20 particles with the Gaussian core exp(−4r²) in a periodic 3D cell

20 identical classical particles lie in a periodic cell of volume 20, which is a 2 : 2 : 1 box. They and their images interact by v(r) = exp(−4r²). Enclose e₀, the least value of the energy per particle e.

Bounds are rounded outwards (lower ones down, upper ones up). Gaps come from the printed bounds.

The edges are 3.42, 3.42, 1.71, and the wave exp(2πik·x) with indices (n₁ n₂ n₃) has k² = q/11.696, where q = n₁² + n₂² + 4n₃². Take Ewald's split v = s + w with s = v and w = 0, as this Gaussian is narrow, and let a hat denote the Fourier transform. Then e = b + ½ Σ s(r) + ½ Σ m ŵ(k). The first sum is over a particle's partners and images, averaged over particles, and the second over k ≠ 0, with m = |Σ exp(2πik·x)|²/400. The constant is b = [ŵ(0) − w(0)]/2 = 0. Both sums are nonnegative, so e₀ ≥ 0.

A Bravais lattice fits if its reciprocal basis has integer indices with determinant ±20. The best found are:
basis | q | first three r (partners) | ½ Σ s | e, at most
(1 3 1) (1 3 −1) (3 −1 1) | 14, 14, 14 | 1.081 (4), 1.147 (8), 1.529 (4) | 0.03949 | 0.03949
(0 3 1) (3 2 0) (1 −3 1) | 13, 13, 14 | 0.986 (2), 1.071 (2), 1.125 (2) | 0.04511 | 0.04511
(2 −2 −1) (2 2 −1) (1 0 2) | 12, 12, 17 | 0.967 (2), 1.108 (4), 1.209 (4) | 0.04685 | 0.04685
(2 2 −1) (2 −2 −1) (3 −1 1) | 12, 12, 14 | 0.967 (2), 1.054 (2), 1.108 (2) | 0.0492 | 0.0492
None of 304 numerical descents beats the first.

Following Delsarte and Yudin, move a function g(x) = Σ g_k cos(2πk·x)/20 from the first sum to the second. Both stay nonnegative if g lies below s summed over images and g_k ≥ −ŵ(k), and the bound rises by [g₀ − g(0)]/2. Linear programs find g, and Taylor bounds on boxes prove the inequality. Gaps are relative to the 0.0395 between b and the upper bound. The relaxed (dual) optimum can give an unused wave an impossible m ≤ −0.002, and the first with k² < 5.5 is named.
q up to | waves | lower bound | gap | violated | seconds
4 | 14 | 0.0069 | 83% | m(1 0 1) = −0.31 | 0.2
8 | 50 | 0.03056 | 23% | m(2 1 1) = −0.16 | 0.2
14 | 118 | 0.03680 | 6.8% | m(4 0 0) = −0.051 | 0.4
26 | 300 | 0.03740 | 5.3% | m(4 3 1) = −0.21 | 0.97
42 | 598 | 0.03862 | 2.2% | m(6 3 0) = −0.026 | 2.3
57 | 942 | 0.03864 | 2.2% | m(7 3 0) = −0.0036 | 3.1
So 0.03864 ≤ e₀ ≤ 0.03949.

Some waves of the best certificate, with m averaged over those related by symmetry (uncertified; 0 means zero within the solvers' tolerance):
indices | number | q | k | g_k | m, relaxed | m, trial
(1 0 0) | 4 | 1 | 0.292 | 0.190 | 0 | 0
(1 1 0) | 4 | 2 | 0.414 | 0.140 | 0 | 0
(0 0 1) | 2 | 4 | 0.585 | 0.0704 | 0 | 0
(1 1 1) | 8 | 6 | 0.716 | 0.0325 | 0 | 0
(2 0 1) | 8 | 8 | 0.827 | 0.0131 | 0 | 0
(2 2 0) | 4 | 8 | 0.827 | 0.0139 | 0 | 0
(2 1 1) | 16 | 9 | 0.877 | 0.00771 | 0 | 0
(3 0 0) | 4 | 9 | 0.877 | 0.00854 | 0 | 0
(3 1 0) | 8 | 10 | 0.925 | 0.00481 | 0 | 0
(2 2 1) | 8 | 12 | 1.013 | 0.00021 | 0 | 0
(3 0 1) | 8 | 13 | 1.054 | 0 | 0.13 | 0
(3 2 0) | 8 | 13 | 1.054 | 0 | 0.051 | 0
(3 1 1) | 16 | 14 | 1.094 | 0 | 0.30 | 0.50
(0 0 2) | 2 | 16 | 1.170 | 0 | 0.55 | 1
(4 0 0) | 4 | 16 | 1.170 | 0 | 0.085 | 0
(1 0 2) | 8 | 17 | 1.206 | 0 | 0.090 | 0
(3 2 1) | 16 | 17 | 1.206 | 0 | 0.16 | 0
(4 1 0) | 8 | 17 | 1.206 | 0 | 0.11 | 0
(1 1 2) | 8 | 18 | 1.241 | 0 | 0.0030 | 0
(3 3 0) | 4 | 18 | 1.241 | 0 | 0.16 | 0
Over all waves, and from unrounded values, the trial's ½ Σ (ŵ + g_k) m is under 1% of the gap, and its pairs' s − g is the rest.

The infinite fcc crystal has e = 0.03898. That lies within the enclosure, so no frustration is proved.